A ring of 23 squares around 2/5 of a flux quantum

· · A B C ·
D E F G H I
J ○ ○ ○ K ·
L M N O P ·
Q R S T · ·
· U V W · ·

A flux f = 2/5 threads the hole ○, and the lettered unit squares are field-free, with Neumann walls. Bound the lowest eigenvalue λ₁ of the continuum magnetic Laplacian.

Bounds, including those on the difference between two levels, are rounded outwards (lower ones down, upper ones up). Gaps and that difference come from the printed bounds.

For an upper bound, let ψ have constant modulus, and let its phase change only across the strips from the hole to the outside: E, J and K of length 1; AF and BG of length 2; MRU, NSV and OTW of length 3. They add like resistors, to Σ1/length = 5, so λ₁ ≤ (4π/5)²/(23×5) ≤ 0.0550.

From below, split ψ into its means on the squares and a remainder, which costs at least π². That gives 1/λ₁ ≤ 1/a + 1/π², where a is the lowest level of the squares' graph Laplacian, with the phase 4π/5 on LM and QR. Less 0.0253, that matrix has these Gaussian pivots:

square | neighbours | diagonal | pivot
A | B F | 1.9747 | 1.975
B | A C G | 2.9747 | 2.468
C | B H | 1.9747 | 1.570
D | E J | 1.9747 | 1.975
E | D F | 1.9747 | 1.468
F | A E G | 2.9747 | 1.657
G | B F H | 2.9747 | 1.509
H | C G I K | 3.9747 | 2.107
I | H | 0.9747 | 0.500
J | D L | 1.9747 | 1.112
K | H P | 1.9747 | 0.996
L | J M Q | 2.9747 | 2.028
M | L N R | 2.9747 | 2.482
N | M O S | 2.9747 | 2.572
O | N P T | 2.9747 | 2.586
P | K O | 1.9747 | 0.565
Q | L R | 1.9747 | 1.344
R | M Q S U | 3.9747 | 2.360
S | N R T V | 3.9747 | 2.827
T | O S W | 2.9747 | 1.754
U | R V | 1.9747 | 1.412
V | S U W | 2.9747 | 1.390
W | T V | 1.9747 | 0.0012

All 23 are positive, so a > 0.0253 and λ₁ ≥ 0.0252. On Crouzeix–Raviart triangles of diameter h:

h | edges | Liu's bound | linear Ritz | gap/Ritz | time
1 | 154 | 0.0279 | 0.0352 | 21% | 30 ms
1/2 | 584 | 0.0297 | 0.0327 | 9.2% | 70 ms
1/4 | 2272 | 0.0305 | 0.0317 | 3.8% | 0.1 s
1/8 | 8960 | 0.03088 | 0.03134 | 1.5% | 0.7 s

Given Liu's bound on a higher level, Lehmann–Goerisch with quartic elements encloses two.

f | graph bound | given | λ₁ | λ₂ | strips' bound
1/10 | 0.00168 | λ₃ ≥ 0.358 | 0.002079 to 0.002080 | 0.1308 to 0.1309 | π²/2875 ≤ 0.00344
1/5 | 0.00672 | λ₃ ≥ 0.379 | 0.008245 to 0.008246 | 0.1151 to 0.1152 | 4π²/2875 ≤ 0.0138
3/10 | 0.0147 | λ₃ ≥ 0.406 | 0.01821 to 0.01822 | 0.09498 to 0.09500 | 9π²/2875 ≤ 0.0309
2/5 | 0.0252 | λ₃ ≥ 0.431 | 0.03110 to 0.03111 | 0.07482 to 0.07483 | 16π²/2875 ≤ 0.0550
9/20 | 0.0305 | λ₃ ≥ 0.439 | 0.03745 to 0.03747 | 0.06651 to 0.06653 | 81π²/11500 ≤ 0.0696
1/2 | 0.0331 | λ₃ ≥ 0.441 | 0.04067 to 0.04068 | 0.06264 to 0.06266 | π²/115 ≤ 0.0859

At f = 1/2 they avoid crossing by 0.0219 to 0.0220, and the lower quartic state has these probabilities, in percent and uncertified:

  ·   · 0.6 1.1 1.7   ·
0.9 0.1 0.3 1.2 2.2 2.5
2.6   ○   ○   ○ 3.7   ·
5.1 6.3 7.1 6.6 5.4   ·
6.5 7.1 7.6 7.5   ·   ·
  · 7.8 8.0 8.1   ·   ·